Certifying the spin gap of a C₉H₇ radical with one triangle and one hexagon in the Hubbard model

The molecule is C₉H₇, with the SMILES [CH2]C1=C2C=C2C=CC1=C. Its nine carbons, numbered in that order, have one π orbital each, and the 10 bonds are 1–2–…–9, 2–8 and 3–5. The Hamiltonian is H = −t Σ hᵢⱼ + U Σ nᵢ↑nᵢ↓, where hᵢⱼ = Σσ (c†ᵢσ cⱼσ + h.c.) hops along a bond. Here t = 1 and U = 3, so energies are in units of t.

For nine π electrons in this finite lattice model, E(S) is the lowest energy with total spin S. Which spin lies lowest, and by how much?

Bounds are rounded outwards (lower ones down, upper ones up). Gaps and percentages come from the rounded numbers.

The Hückel levels are −2.487, −1.695, −1.241, −0.481, 0.289, 0.675, 1.222, 1.523 and 2.196, so nine free electrons leave an open shell, with one in the orbital at 0.289. Atom by atom, the frontier orbital is (0.48, −0.14, −0.28, −0.08, 0.30, 0.27, −0.38, −0.16, 0.57) at 0.289. The odd ring on atoms 3, 4 and 5 puts the graph outside Lieb's theorem. The table has the first four of the five possible spins.

S | multiplets | free electrons | E(S) ≤ (numerical eigenvector)
1/2 | 8,820 | −11.52 | −6.248
3/2 | 5,760 | −10.36 | −5.795
5/2 | 1,215 | −7.90 | −4.355
7/2 | 80 | −4.68 | −2.522

The trial states suggest Δ = E(3/2) − E(1/2) ≈ 0.453, but a positive lower bound on Δ needs a lower bound on E(3/2) above −6.248. We minimize ⟨H⟩ over moments for which ⟨A†B⟩ is a positive semidefinite matrix, and verify the dual solution in interval arithmetic. The sector enters as ⟨A†Z⟩ = 0 for Z = Σnᵢ − 9 and the total Sᶻ − S and S⁺, which annihilate a multiplet's top state. Rung 0 draws A and B from 1, cᵢσ, nᵢ, nᵢ↑nᵢ↓, cᵢ↑cᵢ↓ and the spins Sᵢ, and each later rung adds a family, all together with adjoints, spin-rotated images and i ↔ j.

rung | added | moments | seconds | E(1/2) ≥ | E(3/2) ≥ | Δ ≥ | Δ ≤
0 | – | 495 and 495 | 0.5 | −11.231 | −10.297 | −4.049 | 5.436
1 | nᵢ↓cᵢ↑ on the 9 atoms | 711 and 711 | 0.7 | −7.090 | −6.375 | −0.127 | 1.295
2 | Sᶻᵢcⱼ↑ + S⁻ᵢcⱼ↓ on the 10 bonds | 1634 and 1634 | 5.5 | −6.586 | −6.066 | 0.182 | 0.791
3 | c†ᵢσ cⱼσ′ and cᵢσ cⱼσ′ on the 10 bonds | 2847 and 2847 | 28 | −6.559 | −6.044 | 0.204 | 0.764
4 | nᵢcⱼ↑ on the 10 bonds | 4167 and 4167 | 78 | −6.531 | −6.000 | 0.248 | 0.736

Rung 2 is the first to prove Δ > 0, and the last bracket is 108% as wide as the expected gap. For the other spins, rung 1 without the condition on S⁺ gives E(S) ≥ −4.961 for all S ≥ 5/2. So the ground state is a doublet, and these bounds put every other spin at least 0.248 higher. The differences of each rung's two lower bounds, 0.715, 0.520, 0.515 and 0.531 from rung 1 on, are only estimates. At rung 2, a rotation-invariant mixture with only ⟨S²⟩ ≥ 15/4 has 817 moments and gives E(3/2) ≥ −6.639, a loss of 0.573. Keeping Sᶻ = 3/2 but dropping the condition on S⁺ gives −6.069, a loss of 0.003.

Some uncertified moments at rung 4, beside the trial states', are:

moment | S = 1/2, optimum | S = 1/2, trial | S = 3/2, optimum | S = 3/2, trial
⟨Sᶻ₁⟩ | 0.115 | 0.077 | 0.396 | 0.411
⟨Sᶻ₂⟩ | −0.003 | −0.010 | 0.048 | 0.044
⟨Sᶻ₃⟩ | 0.054 | 0.055 | 0.075 | 0.052
⟨Sᶻ₄⟩ | 0.043 | −0.047 | 0.313 | 0.362
⟨Sᶻ₅⟩ | 0.060 | 0.135 | 0.029 | −0.00009
⟨Sᶻ₆⟩ | −0.002 | −0.058 | 0.108 | 0.113
⟨Sᶻ₇⟩ | 0.092 | 0.174 | 0.128 | 0.122
⟨Sᶻ₈⟩ | −0.023 | −0.069 | 0.016 | −0.004
⟨h₁₂⟩ | 1.159 | 1.271 | 0.736 | 0.713
⟨h₂₃⟩ | 0.978 | 0.884 | 1.079 | 1.133
⟨h₂₈⟩ | 0.776 | 0.685 | 0.956 | 0.928
⟨h₃₄⟩ | 1.023 | 1.246 | 0.682 | 0.624
⟨h₃₅⟩ | 0.674 | 0.576 | 0.894 | 0.960
⟨h₄₅⟩ | 0.915 | 0.814 | 0.755 | 0.711
⟨h₅₆⟩ | 1.125 | 1.196 | 1.131 | 1.176
⟨h₆₇⟩ | 1.147 | 1.096 | 1.002 | 0.970
electrons per orbital at −0.481 | 1.625 | 1.657 | 1.070 | 1.027
electrons per orbital at 0.289 | 0.894 | 0.983 | 0.979 | 0.984
electrons per orbital at 0.675 | 0.434 | 0.299 | 0.911 | 0.974
electrons per orbital at 1.222 | 0.179 | 0.188 | 0.218 | 0.158
electrons per orbital at 1.523 | 0.116 | 0.123 | 0.159 | 0.145

For other values of U the first rungs give these lower bounds on Δ.

U | E(1/2) ≤ | E(3/2) ≤ | difference | rung 1 | rung 2
1 | −9.419 | −8.578 | 0.841 | 0.736 | 0.786
2 | −7.655 | −7.051 | 0.604 | 0.267 | 0.439
4 | −5.177 | −4.807 | 0.370 | −0.392 | 0.029
8 | −2.928 | −2.698 | 0.230 | −0.623 | −0.101
16 | −1.520 | −1.397 | 0.123 | −0.425 | −0.063